Spectral gap of a quantum graph with seven vertices and 13 wires

The wires are AB, CG, DF, DG, EF of length 1; AD, AG, BC, DE of length 3; BE, CE, CF, EG of length 4. The Hamiltonian is −d²/dx², with ψ continuous and outgoing slopes that add up to zero at each vertex, so λ₁ = 0. Bound the gap λ₂. Does deleting a wire raise it or lower it?

Bounds are rounded outwards (lower ones down, upper ones up). Percentages and ratios come from the printed bounds.

No single cut disconnects the graph, so rearrangement compares it with a ring of the same length 33: λ₂ ≥ 4π²/1089 ≥ 0.0362.

From above, take ψ linear on each wire, with A = 12, B = 12, C = −1, D = −2, E = −7, F = −6, G = 0.

wire | ℓ | ∫ψ′² | ∫ψ | ∫ψ²
AB | 1 | 0 | 12 | 144
AD | 3 | 196/3 | 15 | 124
AG | 3 | 48 | 18 | 144
BC | 3 | 169/3 | 33/2 | 133
BE | 4 | 361/4 | 10 | 436/3
CE | 4 | 9 | −16 | 76
CF | 4 | 25/4 | −14 | 172/3
CG | 1 | 1 | −1/2 | 1/3
DE | 3 | 25/3 | −27/2 | 67
DF | 1 | 16 | −4 | 52/3
DG | 1 | 4 | −1 | 4/3
EF | 1 | 1 | −13/2 | 127/3
EG | 4 | 49/4 | −14 | 196/3
all | 33 | 1271/4 | 2 | 3052/3

With its mean removed, λ₂ ≤ (1271/4)/(3052/3 − 2²/33) = 41943/134272 ≤ 0.3124.

On all such functions, ∫ψ′² − 0.3∫ψ² has the diagonal (0.9667, 0.7833, 0.6333, 1.867, 0.4833, 1.65, 1.683) and the off-diagonals −1.05 for ℓ = 1, −0.4833 for ℓ = 3 and −0.45 for ℓ = 4. Of its pivots 0.967, −0.357, 1.29, 2.00, 1.03, 0.278, 2.00, one is negative, so these functions' gap exceeds 0.3. The rest of a general ψ vanishes at the vertices, adds its energy without a cross term, and costs at least π²/16. By Cauchy–Schwarz, 1/λ₂ ≤ 1/0.3 + 16/π², so λ₂ ≥ 0.2018. Dividing the wires into equal elements, the same two arguments give:

length | nodes | lower | upper | width/upper | time
1 | 27 | 0.2556 | 0.2625 | 2.6% | 3 ms
1/2 | 60 | 0.2565 | 0.2583 | 0.70% | 5 ms
1/4 | 126 | 0.25681 | 0.25724 | 0.17% | 10 ms
1/8 | 258 | 0.25687 | 0.25698 | 0.043% | 40 ms

On a wire of length ℓ, a solution of energy k² is fixed by its end values, which allows an exact count. The number of levels below k² is Σ⌊kℓ/π⌋ plus the number of negative Gaussian pivots of the vertex matrix with diagonal Σ cot kℓ and off-diagonals −1/sin kℓ.

Here every kℓ is below π, so only the pivots count.

k | pivots, A to G | count
0.50684 | 1.90, −0.871, 2.02, 3.76, 1.77, 0.027, 0.047 | 1
0.50685 | 1.90, −0.872, 2.02, 3.76, 1.77, 0.026, −0.076 | 2

The count alone gives 0.256886 ≤ λ₂ ≤ 0.256897, and its lower bound is 7.1 times the first one.

Deleting a wire removes both a connection and some length. The same count is repeated for each wire.

deleted | trial ψ at its vertices | new λ₂ ≥ | new λ₂ ≤ | change of midpoint
BE | 12, −7 | 0.22039 | 0.22040 | −14%
AD | 12, −2 | 0.22094 | 0.22095 | −14%
BC | 12, −1 | 0.20929 | 0.20930 | −19%
AG | 12, 0 | 0.23248 | 0.23249 | −9.5%
EG | −7, 0 | 0.26273 | 0.26274 | +2.3%
CE | −1, −7 | 0.26643 | 0.26644 | +3.7%
CF | −1, −6 | 0.26458 | 0.26459 | +3.0%
DE | −2, −7 | 0.25954 | 0.25955 | +1.0%
DF | −2, −6 | 0.21754 | 0.21755 | −15%
DG | −2, 0 | 0.24129 | 0.24130 | −6.1%
CG | −1, 0 | 0.18825 | 0.18826 | −27%
EF | −7, −6 | 0.23719 | 0.23720 | −7.7%
AB | 12, 12 | 0.16918 | 0.16919 | −34%

Among these, the largest rise is 3.7%, for CE, and the largest fall is 34%, for AB.